Magnetization steps of spins 1 on a triangular prism

All 6 sites have spin s = 1. H = Σ J Sᵢ·Sⱼ over 9 bonds:
J = 4 on 1–2, 1–3, 2–3, 4–5, 4–6, 5–6
J = 1 on 1–4, 2–5, 3–6
Bound the lowest energy E(S) of each total spin. With M the total Sᶻ, which M are provably the ground state's in H − hM?

Bounds on E(S) are rounded outwards (lower ones down, upper ones up). Gaps, steps and percentages come from the printed numbers.

The polarized state has E(6) = 6×4 + 3×1 = 27. A magnon Σ uᵢS⁻ᵢ lowers this by ε if εuᵢ = Σⱼ J sⱼ(uᵢ − uⱼ). Here Σⱼ J sⱼ is 9 on every site, which leads to ε(ε − 2)(ε − 12)²(ε − 14)² = 0. The largest ε is 14 (2-fold). With each spin split into 2s spins 1/2, magnons are bosons whose hard cores and SᶻSᶻ repulsion (J > 0) only raise the energy, so E(6 − k) ≥ 27 − 14k, and ε is the saturation field. A mode with this ε has u = 1 on {1,5} and −1 on {2,4}, and 0 elsewhere.

For S = 2, split H − 5M into solvable pieces, whose minima add up to a lower bound. S(A) sums the spins on the sites A, and a ⊗ b → c gives the sizes of two spins and of their sum. M′ is a piece's own M:
  S₁·S₄ − M′ is least at 1 ⊗ 1 → 0: −2 − 1×0 = −2; likewise S₂·S₅ and S₃·S₆
  2 S(1,2,3)² − 4M′ is least at spin 0: 2×0 − 4×0 = 0; likewise S(4,5,6)²
The pieces' fields total 4 + 1 = 5 on every site. Subtract the squares' s(s+1) terms, 24. The sum is −3×2 − 24 = −30, so at M = S, E(S) ≥ −30 + 5S.

A moment bound minimizes ⟨H⟩ requiring only ⟨O†O⟩ ≥ 0 for spin polynomials O of a given degree (at degree 3, scalars and vectors on connected sites), and that S² acts as S(S+1) in the moments used. From degree 2 it also uses two facts about a sector's lowest state: ⟨[H, Sᵢ·Sⱼ×Sₖ]⟩ = 0, and ⟨[O, [H, O]]⟩ ≥ 0 for O = Σ c Sᵢ·Sⱼ. At S = 2 the sizes are 3 (<0.1 s), 20 (<0.1 s) and 68 (<0.1 s) moments. Certified bounds on E(S), with the pieces retuned for each S:
S | multiplets | magnons ≥ | pieces ≥ | degree 1 ≥ | degree 2 ≥ | degree 3 ≥ | trial ≤
5 | 5 | 13.000 | 13.000 | 4.999 | 12.225 | 12.910 | 13.000
4 | 15 | −1.000 | −1.000 | −6.667 | −0.156 | 0.454 | 0.602
3 | 29 | −15.000 | −11.000 | −16.001 | −10.144 | −9.548 | −9.216
2 | 40 | −29.000 | −20.000 | −23.001 | −17.744 | −17.147 | −16.914
1 | 36 | −43.000 | −25.000 | −27.667 | −22.780 | −22.189 | −21.722
0 | 15 | −57.000 | −30.000 | −30.001 | −25.271 | −24.845 | −24.844

Relative to the spectrum's width, about 27 + 24.844 = 51.844, the worst gaps to the trial energies are 62% for magnons (at S = 0), 9.9% for pieces (at S = 0), 15% for degree 1 (at S = 5), 2.0% for degree 2 (at S = 1) and 0.90% for degree 3 (at S = 1).

M = S is lowest wherever its trial energy − hS is below the lower bound − hS′ of every other spin S′. That proves these steps below saturation:
  M = 0 between h = 0 and −22.189 + 24.844 = 2.655
  M = 1 between h = −21.722 + 24.845 = 3.123 and −17.147 + 21.722 = 4.575
  M = 2 between h = −16.914 + 22.189 = 5.275 and −9.548 + 16.914 = 7.366
  M = 3 between h = −9.216 + 17.147 = 7.931 and 0.454 + 9.216 = 9.67
  M = 4 between h = 0.602 + 9.548 = 10.15 and 13 − 0.602 = 12.398
  M = 5 between h = 13 − 0.454 = 12.546 and 27 − 13 = 14
The widest of these, at M = 0, spans 19% of the saturation field.